Barta's bound for the Heisenberg model on a square trapezohedron

For 10 spins 1/2, H = Σ Sᵢ·Sⱼ over 16 bonds: 1–2, 1–8, 1–9, 2–3, 2–10, 3–4, 3–9, 4–5, 4–10, 5–6, 5–9, 6–7, 6–10, 7–8, 7–9, 8–10. Bound the lowest energy E with total Sᶻ = 0, and the step from E to the lowest energy with Sᶻ = 1.

Bounds are rounded outwards (lower ones down, upper ones up) unless marked “about”. Errors and the step's range come from the printed bounds.

Rotating the sublattice {1,3,5,7,10} by π about z (Marshall) makes every exchange element −1/2, so E ≥ min Hψ/ψ for any ψ > 0 on the 252 configurations with 5 spins down. By Lieb–Mattis the ground state has spin (5 − 5)/2 = 0, so E is its energy. If a counts antiparallel bonds, ψ = 1 has Hψ/ψ = 4 − a. As a is at most 16 and averages 16×2×5×5/(10×9) = 80/9, −12 ≤ E ≤ −4.888.

Take ψ = tᵃ with t = 1.3. Exchanging an antiparallel bond's spins adds −½t^(the change in a) to the diagonal energy. The worst configuration at each a:
a | configurations | down spins of the worst | Hψ/ψ
16 | 2 | {2,4,6,8,9} | −4 − ½(8t⁻⁴ + 8t⁻⁵) ≥ −6.478
12 | 16 | {1,2,4,6,9} | −2 − ½(t⁴ + 2t⁻¹ + 2t⁻² + 4t⁻³ + 3t⁻⁴) ≥ −6.225
11 | 32 | {1,2,4,5,7} | −1.5 − ½(2t + 4 + 2t⁻¹ + 2t⁻² + t⁻³) ≥ −6.389
10 | 32 | {1,3,4,6,9} | −1 − ½(2t² + 2t + 1 + 2t⁻¹ + 2t⁻² + t⁻⁴) ≥ −6.027
9 | 64 | {1,2,3,5,6} | −0.5 − ½(t³ + 2t² + t + 2 + 3t⁻¹) ≥ −6.093
8 | 58 | {1,2,5,6,9} | −½(2t⁴ + 4t + 2) ≥ −6.457
7 | 16 | {1…5} | 0.5 − ½(2t³ + 2t² + t + 2t⁻¹) ≥ −4.807
6 | 32 | {1,2,3,5,9} | 1 − ½(2t⁵ + t⁴ + 2t² + 1) ≥ −6.331
So E ≥ −6.478. Raising t worsens the row a = 8, and lowering it a = 16. Numerically, those values of a hold 6.2% and 28% of the true state's weight.

For comparison, H is the sum of the stars of 3 and 4 bonds around {1,3,5,7,10}, with the minima −(3 + 2)/4 and −(4 + 2)/4, so E ≥ −4×1.25 − 1.5 = −6.5.

The eigenvector certifies −6.15450 ≤ E ≤ −6.15449. Barta's and Rayleigh's bounds, each optimized, with parameters counted after symmetry and errors relative to that upper end:
  tᵃ (1 parameter): −6.469 (5.1%) and −6.071 (1.4%)
  a factor per bond (2 parameters): −6.456 (4.9%) and −6.090 (1.0%)
  + pairs at distance 2 (5 parameters): −6.339 (3.0%) and −6.117 (0.61%)
  + all pairs (5 parameters): −6.339 (3.0%) and −6.117 (0.61%)
Rayleigh's best t is about 1.362, and at its unrounded value Barta's bound is about −7.8.

With 4 spins down, such functions give [−5.635, −5.4435]. So by them alone the singlet–triplet gap lies between −5.635 + 6.117 = 0.482 and −5.4435 + 6.339 = 0.8955. That sector's eigenvector certifies [−5.45235, −5.45234], and the two eigenvectors narrow the difference to [0.70214, 0.70216].